Where Temple's bound loses for ¹A₁, ³E₁ and ¹E₁ in H₆⁴⁺ (pentagonal pyramid, R = 2 bohr)

Two electrons move in the continuum around fixed nuclei: H(1) is the apex of a pentagonal pyramid with every edge R, and H(2), H(3), H(4), H(5) and H(6) go round its base, where R = 2. In atomic units Ĥ = h₁ + h₂ + 1/r₁₂, with h = −∇²/2 − 1/r_H(1) − 1/r_H(2) − 1/r_H(3) − 1/r_H(4) − 1/r_H(5) − 1/r_H(6). Energies omit the nuclear repulsion, 10·1/2 + 5·1/3.236 ≈ 6.545. The point group is C5v, with H(1) at (0, 0, 0.88) and H(2) at (1.70, 0, −0.18) and the others placed by symmetry. In each of the sectors ¹A₁ (totally symmetric), ³E₁ (transforming like x) and ¹E₁, the levels are E₀ ≤ E₁ ≤ …, with each multiplet counted once. How is a trial function's residual spread over kinetic energy, and what does weighting it gain?

Bounds are rounded outwards (lower ones and ρ down, upper ones up), and gaps and percentages come from the printed numbers. Gaps, w and w·m are rounded up, and shares of ‖r‖² down.

Certified lower bounds on the levels of h include −3.1823 (1a₁), −2.5587 (1e₁), −2.2635 (2a₁) and −1.5405 (2e₁). Their sums bound the levels of Ĥ, as the repulsion is positive. Bazley's projection, 1/r₁₂ ≥ (Q r₁₂ Q)⁻¹ with Q spanned by the pairs of 34 orbitals, restores part of it:

sector | some low configurations without repulsion | Bazley's E₀ ≥ | Bazley's E₁ ≥
¹A₁ | (1a₁)² −6.3646, 1a₁ 2a₁ −5.4458, (1e₁)² −5.1174 | −5.7642 | −4.8594
³E₁ | 1a₁ 1e₁ −5.7410, 1e₁ 2a₁ −4.8222, 1a₁ 2e₁ −4.7228 | −5.3195 | −4.4032
¹E₁ | 1a₁ 1e₁ −5.7410, 1e₁ 2a₁ −4.8222, 1a₁ 2e₁ −4.7228 | −5.1518 | −4.4155

For a normalized ψ of K symmetrized correlated Gaussians, λ = ⟨Ĥ⟩ is an upper bound and r = (Ĥ − λ)ψ is the residual. If λ < ρ ≤ E₁, then (Ĥ − E₀)(Ĥ − ρ) ≥ 0, which gives Temple's E₀ ≥ λ − ‖r‖²/(ρ − λ). Even with half its kinetic energy, h is certified to stay above −3.8. So with T the electrons' kinetic energy and any s > 0, Ĥ + c ≥ (T + s)/2 for c = 7.6 + s/2. Dividing the product by Ĥ + c discounts the residual's short wavelengths, and gives the weighted bound E₀ ≥ λ − μ(ρ + c)/(ρ − λ) for a certified μ ≥ 2⟨r|(T + s)⁻¹|r⟩. Both norms are rounded up far enough to cover the rounding of λ.

Both norms come from m(t) = ⟨r|exp(−tT)|r⟩, in which kinetic energies above about 1/t are damped: ‖r‖² = m(0), and μ must be at least 2∫exp(−st)m(t)dt over t > 0. That integrand is convex, so trapezoids overestimate it, and any μ ≥ Σ w·m will do. The weight w is exp(−st) times the lengths of the intervals beside t, with 2/s for the unbounded one. Each sector's first table has m for several bases, and that sum for the largest, all rounded up. Its second compares some smaller bases' gaps with their error, estimated by the height δ of their λ above the best one.

¹A₁ has ρ = −4.86, s = 1 and c = 8.1:

t | m, K = 4 | m, K = 16 | m, K = 64 | w | w·m
0 | 0.667 | 0.200 | 0.0435 | 0.000100 | 4.35×10⁻⁶
0.0001 | not computed | not computed | 0.00584 | 0.000500 | 2.92×10⁻⁶
0.0005 | not computed | 0.0698 | 0.00182 | 0.00190 | 3.46×10⁻⁶
0.002 | not computed | 0.0311 | 0.000670 | 0.00949 | 6.36×10⁻⁶
0.01 | 0.216 | 0.0131 | 0.000208 | 0.0476 | 9.91×10⁻⁶
0.05 | 0.0703 | 0.00364 | 5.83×10⁻⁵ | 0.181 | 1.06×10⁻⁵
0.2 | 0.0173 | 0.000741 | 1.08×10⁻⁵ | 0.778 | 8.41×10⁻⁶
1 | 0.00140 | 4.94×10⁻⁵ | 5.43×10⁻⁷ | 1.04 | 5.65×10⁻⁷

The sum is at most 4.66×10⁻⁵. With μ = 4.66×10⁻⁵ and λ = −5.746531 the gap is 4.66×10⁻⁵·3.24/0.886531 ≤ 0.000171, against Temple's 0.0435/0.886531 ≤ 0.0491. So E₀ ∈ [−5.746702, −5.746531].

K | λ | δ | ‖r‖² | μ | Temple gap/δ | weighted gap/δ
1 | −5.626 | 0.121 | 1.06 | 0.225 | 11 | 7.9
2 | −5.687 | 0.0595 | 0.949 | 0.125 | 19 | 8.2
4 | −5.728 | 0.0185 | 0.667 | 0.0449 | 42 | 9.1
8 | −5.7419 | 0.00463 | 0.449 | 0.0112 | 110 | 8.9
16 | −5.74558 | 0.000951 | 0.200 | 0.00244 | 237 | 9.4

³E₁ has ρ = −4.404, s = 1 and c = 8.1:

t | m, K = 4 | m, K = 16 | m, K = 64 | w | w·m
0 | 0.824 | 0.241 | 0.0559 | 0.000100 | 5.59×10⁻⁶
0.0001 | not computed | not computed | 0.00924 | 0.000500 | 4.62×10⁻⁶
0.0005 | not computed | not computed | 0.00304 | 0.00190 | 5.78×10⁻⁶
0.002 | not computed | 0.0477 | 0.00129 | 0.00949 | 1.23×10⁻⁵
0.01 | 0.338 | 0.0182 | 0.000488 | 0.0476 | 2.33×10⁻⁵
0.05 | 0.0964 | 0.00615 | 0.000142 | 0.181 | 2.58×10⁻⁵
0.2 | 0.0191 | 0.00125 | 2.74×10⁻⁵ | 0.778 | 2.14×10⁻⁵
1 | 0.00216 | 8.82×10⁻⁵ | 1.54×10⁻⁶ | 1.04 | 1.61×10⁻⁶

The sum is at most 0.000101. With μ = 0.000101 and λ = −5.313221 the gap is 0.000101·3.696/0.909221 ≤ 0.000411, against Temple's 0.0559/0.909221 ≤ 0.0615. So E₀ ∈ [−5.313632, −5.313221].

K | λ | δ | ‖r‖² | μ | Temple gap/δ | weighted gap/δ
1 | −5.184 | 0.129 | 1.06 | 0.221 | 11 | 8.1
2 | −5.249 | 0.0642 | 0.856 | 0.110 | 16 | 7.5
4 | −5.285 | 0.0282 | 0.824 | 0.0594 | 33 | 8.8
8 | −5.3059 | 0.00732 | 0.414 | 0.0150 | 63 | 8.4
16 | −5.3116 | 0.00162 | 0.241 | 0.00399 | 164 | 10

¹E₁ has ρ = −4.416, s = 1 and c = 8.1:

t | m, K = 4 | m, K = 16 | m, K = 64 | w | w·m
0 | 0.727 | 0.274 | 0.0694 | 0.000100 | 6.94×10⁻⁶
0.0001 | not computed | not computed | 0.0160 | 0.000500 | 8.00×10⁻⁶
0.0005 | not computed | not computed | 0.00606 | 0.00190 | 1.16×10⁻⁵
0.002 | not computed | 0.0604 | 0.00248 | 0.00949 | 2.36×10⁻⁵
0.01 | 0.250 | 0.0227 | 0.000793 | 0.0476 | 3.78×10⁻⁵
0.05 | 0.0965 | 0.00726 | 0.000220 | 0.181 | 3.99×10⁻⁵
0.2 | 0.0282 | 0.00178 | 4.08×10⁻⁵ | 0.778 | 3.18×10⁻⁵
1 | 0.00201 | 0.000119 | 2.23×10⁻⁶ | 1.04 | 2.32×10⁻⁶

The sum is at most 0.000162. With μ = 0.000162 and λ = −5.127610 the gap is 0.000162·3.684/0.711610 ≤ 0.000839, against Temple's 0.0694/0.711610 ≤ 0.0976. So E₀ ∈ [−5.128449, −5.127610].

K | λ | δ | ‖r‖² | μ | Temple gap/δ | weighted gap/δ
1 | −4.988 | 0.140 | 1.15 | 0.243 | 14 | 11
2 | −5.059 | 0.0686 | 0.935 | 0.124 | 21 | 10
4 | −5.098 | 0.0296 | 0.727 | 0.0611 | 36 | 11
8 | −5.1185 | 0.00911 | 0.449 | 0.0186 | 70 | 11
16 | −5.1255 | 0.00211 | 0.274 | 0.00504 | 183 | 12

At most 2.72 m(t) of ‖r‖² can lie at kinetic energies T < 1/t, so the rest lies higher. That share is shown for the largest basis, using a lower bound on its ‖r‖². The table also gives the factors by which the error and the two norms fall as K grows, and the enclosure's width relative to the ionization energy (the ion's ground energy, from a separate trial function, less this level's upper bound: −3.182 + 5.746 = 2.564 for ¹A₁, −3.182 + 5.313 = 2.131 for ³E₁, −3.182 + 5.127 = 1.945 for ¹E₁).

sector | share of ‖r‖² | K | δ falls by | μ by | ‖r‖² by | width | seconds for the largest basis
¹A₁ | 1 − 2.72·0.00182/0.0434 ≥ 88% at T > 2000 | 4 → 16 | 19 | 18 | 3.3 | 0.0067% | 44
³E₁ | 1 − 2.72·0.00304/0.0558 ≥ 85% at T > 2000 | 4 → 16 | 17 | 15 | 3.4 | 0.019% | 46
¹E₁ | 1 − 2.72·0.00606/0.0693 ≥ 76% at T > 2000 | 4 → 16 | 14 | 12 | 2.7 | 0.043% | 44